A sum of squares for a multi-spin Ising model in a transverse field on an infinite decorated chain of three sites per cell

Each site has a spin ½ with Pauli matrices X, Y, Z, and a string is a product of these. H is the sum of h over all shifts of the site numbers by multiples of 3. Enclose the ground-state energy per cell, e₀, for
  (a) h = −2Z₂Z₃Z₅Z₆ − X₁ − 5X₂ − 5X₃
  (b) h = 3Z₂Z₃Z₅Z₆ − 2X₁ − X₂ − X₃
  (c) h = Z₂Z₃Z₅Z₆ − 4X₁ − 5X₂ − 4X₃
  (d) h = Z₂Z₃Z₅Z₆ − X₁ − X₂ − X₃

Bounds are rounded outwards (lower ones down, upper ones up). Percentages come from the rounded numbers as printed.

(a) Giving each term its own lowest eigenvalue, e₀ ≥ −13. The aim is to write the energy as a constant plus squares A†A, whose means cannot be negative. H is unchanged by shifts. Average the ground state over them, and write ≃ between operators that then have equal means. In A†A, two strings with real coefficients leave a cross term only if they commute, and a relative factor i reverses that. Take
  A₁ = 10 − 2Z₂Z₃Z₅Z₆ − 5X₂ − 5X₆
    A₁² = 154 − 40Z₂Z₃Z₅Z₆ − 100X₂ − 100X₆ + 50X₂X₆ ≃ 154 − 40Z₂Z₃Z₅Z₆ − 100X₂ − 100X₃ + 50X₂X₆
Let W = A₁², and compare it with the energy term by term:
operator | coefficient in W | in 20h
Z₂Z₃Z₅Z₆ | −40 | −40
X₁ | 0 | −20
X₂ | −100 | −100
X₃ | −100 | −100
X₂X₆ | 50 | 0
1 | 154 | 0
So 20h ≃ W − 154 − 20X₁ − 50X₂X₆. As ⟨W⟩ ≥ 0 and no string's mean exceeds 1 in size, e₀ ≥ (−154 − 20 − 50)/20 = −56/5 = −11.2.

For an upper bound, take the state with X₁ = X₂ = X₃ = 1, repeated every three sites. Only products of the fixed strings have nonzero means, so ⟨Z₂Z₃Z₅Z₆⟩ = 0. This gives ⟨h⟩ = −1 − 5 − 5 = −11.

Hence −11.2 ≤ e₀ ≤ −11, a gap of 1.8% of the trial energy's depth below the spectrum's mean (at 0). A ring of 12 sites gives −11.101 (uncertified).

(b) Term by term, e₀ ≥ −7. Average as before. Take
  A₁ = 3 + 4Z₂Z₃Z₅Z₆ − iY₂Z₃Z₅Z₆ − iZ₂Y₃Z₅Z₆
    A₁†A₁ = 27 + 24Z₂Z₃Z₅Z₆ − 8X₂ − 8X₃ + 2X₂X₃
Let W = A₁†A₁:
operator | in W | in 8h
Z₂Z₃Z₅Z₆ | 24 | 24
X₁ | 0 | −16
X₂ | −8 | −8
X₃ | −8 | −8
X₂X₃ | 2 | 0
1 | 27 | 0
So 8h ≃ W − 27 − 16X₁ − 2X₂X₃. Thus e₀ ≥ (−27 − 16 − 2)/8 = −45/8 = −5.625.

For an upper bound, take these blocks side by side (unnormalized, with Z = 1 on ↑), repeated every six sites:
  |↑⟩ + |↓⟩ on site 1, with ⟨X₁⟩ = 1
  5|↑↑⟩ + |↑↓⟩ + |↓↑⟩ + 6|↓↓⟩ on sites 2 and 3, with ⟨X₂⟩ = ⟨X₃⟩ = 22/63, ⟨Z₂Z₃⟩ = 59/63
  |↑⟩ + |↓⟩ on site 4, with ⟨X₄⟩ = 1
  |↑↑⟩ + 7|↑↓⟩ + 5|↓↑⟩ + |↓↓⟩ on sites 5 and 6, with ⟨X₅⟩ = ⟨X₆⟩ = 6/19, ⟨Z₅Z₆⟩ = −18/19
A term's mean is the product of its parts' means in the blocks. The terms of h and of its shift by 3 give e₀ ≤ [3·(59/63)·(−18/19) − 2 − 22/63 − 22/63 + 3·(−18/19)·(59/63) − 2 − 6/19 − 6/19]/2 = −6376/1197 ≤ −5.3266.

Hence −5.625 ≤ e₀ ≤ −5.3266, a gap of 5.6% of the trial energy's depth below the spectrum's mean (at 0). A ring of 12 sites gives −5.380.

(c) Term by term, e₀ ≥ −14. Average as before. Take
  A₁ = 9 + Z₂Z₃Z₅Z₆ − 5X₂ − 4X₆
    A₁² = 123 + 18Z₂Z₃Z₅Z₆ − 90X₂ − 72X₆ + 40X₂X₆ ≃ 123 + 18Z₂Z₃Z₅Z₆ − 90X₂ − 72X₃ + 40X₂X₆
Let W = A₁²:
operator | in W | in 18h
Z₂Z₃Z₅Z₆ | 18 | 18
X₁ | 0 | −72
X₂ | −90 | −90
X₃ | −72 | −72
X₂X₆ | 40 | 0
1 | 123 | 0
So 18h ≃ W − 123 − 72X₁ − 40X₂X₆. Thus e₀ ≥ (−123 − 72 − 40)/18 = −235/18 ≥ −13.0556.

For an upper bound, take the state with X₁ = X₂ = X₃ = 1, repeated every three sites. Then ⟨Z₂Z₃Z₅Z₆⟩ = 0. This gives ⟨h⟩ = −4 − 5 − 4 = −13.

Hence −13.0556 ≤ e₀ ≤ −13, a gap of 0.43% of the trial energy's depth below the spectrum's mean (at 0). A ring of 12 sites gives −13.028.

(d) Term by term, e₀ ≥ −4. Average as before. Take
  A₁ = 9 + 4Z₂Z₃Z₅Z₆ − 4X₅ − 4X₆
    A₁² = 129 + 72Z₂Z₃Z₅Z₆ − 72X₅ − 72X₆ + 32X₅X₆ ≃ 129 + 72Z₂Z₃Z₅Z₆ − 72X₂ − 72X₃ + 32X₂X₃
Let W = A₁²:
operator | in W | in 72h
Z₂Z₃Z₅Z₆ | 72 | 72
X₁ | 0 | −72
X₂ | −72 | −72
X₃ | −72 | −72
X₂X₃ | 32 | 0
1 | 129 | 0
So 72h ≃ W − 129 − 72X₁ − 32X₂X₃. Thus e₀ ≥ (−129 − 72 − 32)/72 = −233/72 ≥ −3.2362.

For an upper bound, start from the state with X₁ = X₂ = X₃ = X₄ = X₅ = X₆ = 1, repeated every six sites. With c = cos θ and s = sin θ, U = exp(iθG/2) has U†PU = cP + i·sPG if P anticommutes with G. Apply U, with all its repeats, in turn for
  G = Z₅Z₆Y₈Z₉, c₁ = 24/25, s₁ = −7/25
  G = Y₂Z₃Z₅Z₆, c₂ = 40/41, s₂ = −9/41
Only products of the fixed strings have nonzero means in the starting state, so ⟨Z₂Z₃Z₅Z₆⟩ = c₁s₂ = −216/1025, ⟨X₁⟩ = ⟨X₄⟩ = 1, ⟨X₂⟩ = ⟨X₃⟩ = ⟨X₅⟩ = ⟨X₆⟩ = c₁c₂ = 192/205, ⟨Z₅Z₆Z₈Z₉⟩ = s₁c₂ = −56/205. The terms of h and of its shift by 3 give e₀ ≤ [−216/1025 − 1 − 192/205 − 192/205 − 56/205 − 1 − 192/205 − 192/205]/2 = −3193/1025 ≤ −3.1151.

Hence −3.2362 ≤ e₀ ≤ −3.1151, a gap of 3.9% of the trial energy's depth below the spectrum's mean (at 0). A ring of 12 sites gives −3.136.